A renormalized lower bound for a spin-½ chain with XZX, X and Z terms

Each site n ∈ ℤ has a spin ½, with Pauli matrices Xₙ, Yₙ, Zₙ, and

H = Σₙ [XₙZₙ₊₁Xₙ₊₂ + 0.5 Xₙ − Zₙ].

Bound the ground-state energy per site, e, by consistent marginals that a matrix-product tensor compresses.

Bounds are rounded outwards (lower ones down, upper ones up). Gaps come from the printed numbers.

Take the matrix-product state with A(↑) = [[14, −14], [14, 15]] and A(↓) = [[−13, 0], [0, 10]]. On the entries 11, 12, 22 of a symmetric M, its transfer map M → ΣAMAᵀ is [[365, −392, 196], [196, −116, −210], [196, 420, 325]], with leading eigenvalue 541.98. Contracting with the left and right fixed points [[0.522, −0.003], [−0.003, 0.478]] and [[0.522, 0.003], [0.003, 0.478]] (shown rounded) gives ⟨XₙZₙ₊₁Xₙ₊₂⟩ = −0.7315, ⟨Xₙ⟩ = −0.1061 and ⟨Zₙ⟩ = 0.4923, so e ≤ −1.2768. Bond dimension χ = 48 gives e ≤ −1.3005. The best product state found has −1.1541, which puts the correlation energy at about 0.1464. Gaps to −1.3005, in brackets below, are fractions of that.

Minimizing the energy over density matrices of a window whose left and right marginals agree gives e ≥ −1.437 on 3 sites (93%), −1.437 on 4 (93%), −1.355 on 5 (37%), −1.353 on 6 (36%) and −1.333 on 7 (22%), the last in 2 s.

Beyond six sites, keep only ω = (1⊗W⊗1)ρ(1⊗W⊗1)ᵀ, of side 4χ², where W sends the inner spins to the product of their matrices: ↑↑ → [[0, −406], [406, 29]], ↑↓ → [[−182, −140], [−182, 150]], ↓↑ → [[−182, 182], [140, 150]], ↓↓ → [[169, 0], [0, 100]], and so on. If R and L multiply in one more spin's matrix on the right and on the left, the next length's ω′ ⪰ 0 has tr_right ω′ = (1⊗R)ω(1⊗R)ᵀ and tr_left ω′ = (L⊗1)ω(L⊗1)ᵀ. The true state meets all these conditions whatever the tensor, so each entry below is a lower bound on e. A column ends when it stalls, closes the gap or reaches a preset length.

sites | side of ρ | the tensor above | a χ = 3 tensor with energy −1.280 | a χ = 4 tensor with energy −1.2971
8 | 256 | −1.332 (22%), 0.2 s | −1.332 (22%), 0.5 s | −1.332 (22%), 3 s
12 | 4096 | −1.316 (11%), 0.3 s | −1.315 (9.9%), 2 s | −1.314 (9.2%), 14 s
16 | 65536 | −1.312 (7.9%), 0.4 s | −1.3103 (6.7%), 2 s | −1.3081 (5.2%), 24 s
24 | 2²⁴ | −1.3099 (6.4%), 0.7 s | −1.3081 (5.2%), 4 s | −1.3042 (2.5%), 38 s
32 | 2³² | −1.3097 (6.3%), 0.9 s | −1.3078 (5.0%), 6 s | not run

Compression leaves a gap of 0.0037 at best in this table, 8.8 times smaller than the 0.0325 of seven full sites. A random χ = 2 tensor gives −1.350 (34%) on 12 sites. Altogether −1.3042 ≤ e ≤ −1.3005. The lower bound comes from the table's entry for 24 sites and χ = 4, and the upper from the state with χ = 48, by separate certificates that are not printed.

uncertified mean | optimum on 24 sites, χ = 4 | a trial state of large χ
XₙZₙ₊₁Xₙ₊₂ | −0.6251 | −0.6249
Xₙ | −0.1094 | −0.1107
Zₙ | 0.6244 | 0.6203